Bound states of a network with eleven attractive vertices and one lead

The wires are AB, AC, DG, EF, FI, IK, JL, JM of length 1; BD, CE, EH, FL, GH, GJ, MN of length 2. A half-infinite lead starts at K. A continuous ψ has the energy ∫ψ′² + Σαψ(vertex)², with α = −1 at A, B, C, D, F, H, I, K, L, M and N; α = 0 at E, G and J. Count the levels λ = −κ² below the continuum, and bound them.

Bounds on λ and κ are rounded outwards (lower ones down, upper ones up), and for the supersolution κ coth κℓ is rounded down and κ/sinh κℓ up. Percentages and factors come from the printed bounds, and are rounded up.

For given vertex values, named after the vertices, the least energy is approached with ψ linear on the wires and nearly constant on the leads:

A² + B²/2 + C²/2 + D²/2 + 2E² + 3F²/2 + 2G² + I² + 5J²/2 + L²/2 + M²/2 − N²/2 − 2AB − 2AC − BD − CE − 2DG − 2EF − EH − 2FI − FL − GH − GJ − 2IK − 2JL − 2JM − MN
= −(1/2)(N + M)² + (M − J)² + (A − B − C)² − (1/2)(B + 2C + D)² + (3/2)(C + 2D/3 − E/3)² + (1/3)(D + E − 3G)² + (I − F − K)² − (K + F)² + (3/2)(F − 2E/3 − L/3)² + (3/2)(J − G/3 − 2L/3)² − (1/3)(L + E + G)² + (7/6)(E + 8G/7 − 3H/7)² − (33/14)(G − H/33)² − (7/33)H².

With six negative squares, there are exactly six negative levels.

Cutting every wire at its midpoint lowers all levels, and forcing ψ = 0 at a vertex's neighbours raises the lowest. Either way, each attractive vertex is left at the centre of a star, whose κ solves one equation.

vertex | cut star | pinned star
A, I | κ[2 tanh(κ/2)] = 1, κ ≤ 1.044 | unbound: Σ1/ℓ = 2 ≥ 1
B, C, D, L, M | κ[tanh(κ/2) + tanh(κ)] = 1, κ ≤ 0.888 | unbound: Σ1/ℓ = 3/2 ≥ 1
F | κ[2 tanh(κ/2) + tanh(κ)] = 1, κ ≤ 0.745 | unbound: Σ1/ℓ = 5/2 ≥ 1
H | κ[2 tanh(κ)] = 1, κ ≤ 0.772 | unbound: Σ1/ℓ = 1 ≥ 1
K | κ[1 + tanh(κ/2)] = 1, κ ≤ 0.739 | unbound: Σ1/ℓ = 1 ≥ 1
N | κ[tanh(κ)] = 1, κ ≤ 1.2 | κ[coth(2κ)] = 1, κ ≥ 0.957

So −1.44 ≤ λ₁ ≤ −0.915.

For given vertex values, the least energy plus κ²∫ψ² is a quadratic form. Its matrix Q has the diagonal α + κ×(leads) + Σκ coth κℓ and the off-diagonals −κ/sinh κℓ. At κ = 1.03, (κ coth κℓ, κ/sinh κℓ) is (1.330, 0.843) for ℓ = 1; (1.064, 0.267) for ℓ = 2. Rounded down and applied to (4, 3, 3, 2, 1, 2, 1, 1, 3, 4, 2, 3, 13, 55), Q gives

A: 1.660×4 − 0.843×(3 + 3) = 1.582
B: 1.394×3 − 0.843×4 − 0.267×2 = 0.276
C: 1.394×3 − 0.843×4 − 0.267×1 = 0.543
D: 1.394×2 − 0.267×3 − 0.843×1 = 1.144
E: 3.458×1 − 0.267×(3 + 1) − 0.843×2 = 0.704
F: 2.724×2 − 0.843×(1 + 3) − 0.267×3 = 1.275
G: 3.458×1 − 0.843×2 − 0.267×(1 + 4) = 0.437
H: 1.128×1 − 0.267×(1 + 1) = 0.594
I: 1.660×3 − 0.843×(2 + 2) = 1.608
J: 3.724×4 − 0.267×1 − 0.843×(3 + 13) = 1.141
K: 1.360×2 − 0.843×3 = 0.191
L: 1.394×3 − 0.267×2 − 0.843×4 = 0.276
M: 1.394×13 − 0.843×4 − 0.267×55 = 0.065
N: 0.064×55 − 0.267×13 = 0.049

Such a positive vector with no negative row (a supersolution) makes Q positive semidefinite, so λ₁ ≥ −1.0609. In general Q has one negative pivot for each level below −κ². Take the pivots from A to N.

At κ = 1.028 they are 1.66, 0.963, 0.773, 1.30, 3.36, 2.51, 2.91, 1.08, 1.38, 3.70, 0.841, 1.16, 1.17, 0.00095, and at 1.027 the negative one is N's −0.00017, so −1.0568 ≤ λ₁ ≤ −1.0547.
At κ = 0.86 they are 1.47, 0.618, 0.155, 0.498, 1.77, 1.94, 0.784, 0.391, 0.861, 3.08, 0.165, 0.124, −0.536, 0.106, and at 0.859 the negative ones are I's −0.88 and N's −0.19, so −0.7396 ≤ λ₂ ≤ −0.7378.
At κ = 0.755 they are 1.37, 0.408, −0.495, 1.26, 2.99, 1.92, 2.16, 0.572, 0.930, 3.14, 0.046, 0.073, −0.188, 0.486, and at 0.754 the negative ones are C's −0.50, M's −3.3 and N's −0.13, so −0.5701 ≤ λ₃ ≤ −0.5685.
At κ = 0.482 they are 1.15, −0.081, 7.88, 0.699, 2.27, 1.39, 0.985, 0.061, 0.336, 2.11, −2.34, 0.220, −0.511, 0.0086, and at 0.481 the negative ones are B's −0.083, K's −2.4, M's −0.56 and N's −0.021, so −0.23233 ≤ λ₄ ≤ −0.23136.
At κ = 0.322 they are 1.07, −0.302, 2.40, 0.511, 1.93, 1.14, 0.074, −1.13, −0.085, 4.12, 7.42, 0.151, −0.498, 0.0056, and at 0.321 the negative ones are B's −0.30, H's −1.2, I's −0.095, M's −0.51 and N's −0.0025, so −0.10369 ≤ λ₅ ≤ −0.10304.
At κ = 0.248 they are 1.04, −0.381, 1.95, 0.442, 1.79, 1.03, −0.480, −0.023, 7.45, 2.79, 0.034, −0.656, −0.466, 0.034, and at 0.247 the negative ones are B's −0.38, G's −0.49, H's −0.027, L's −1.8, M's −0.54 and N's −0.036, so −0.06151 ≤ λ₆ ≤ −0.06100.

Against those upper bounds, κ² of the deepest cut stars overstates the binding energies by at most 37%, 48%, 92%, a factor of 3.5, a factor of 7.7 and a factor of 13, and the supersolution, with κ set just above the numerical ground state's, overstates the first by at most 0.59%.

With R the inverse of the zero-energy form's matrix, changing one α by −1/Rᵥᵥ makes that form singular, and a level passes through zero.

vertex | α | Rᵥᵥ | the count becomes
A | −1 | −3/7 | 5 for α ≥ 4/3
B | −1 | −5/7 | 5 for α ≥ 2/5
C | −1 | −13/7 | 5 for α ≥ −6/13 ≈ −0.462
D | −1 | −27/7 | 5 for α ≥ −20/27 ≈ −0.741
E | 0 | −3/7 | 5 for α ≥ 7/3
F | −1 | 1/7 | 7 for α < −8
G | 0 | −3/7 | 5 for α ≥ 7/3
H | −1 | −33/7 | 5 for α ≥ −26/33 ≈ −0.788
I | −1 | 0 | 6 for every α
J | 0 | −5/7 | 5 for α ≥ 7/5
K | −1 | −6/7 | 5 for α ≥ 1/6 ≈ 0.167
L | −1 | −3 | 5 for α ≥ −2/3
M | −1 | 2/7 | 7 for α < −9/2
N | −1 | −12/7 | 5 for α ≥ −5/12 ≈ −0.417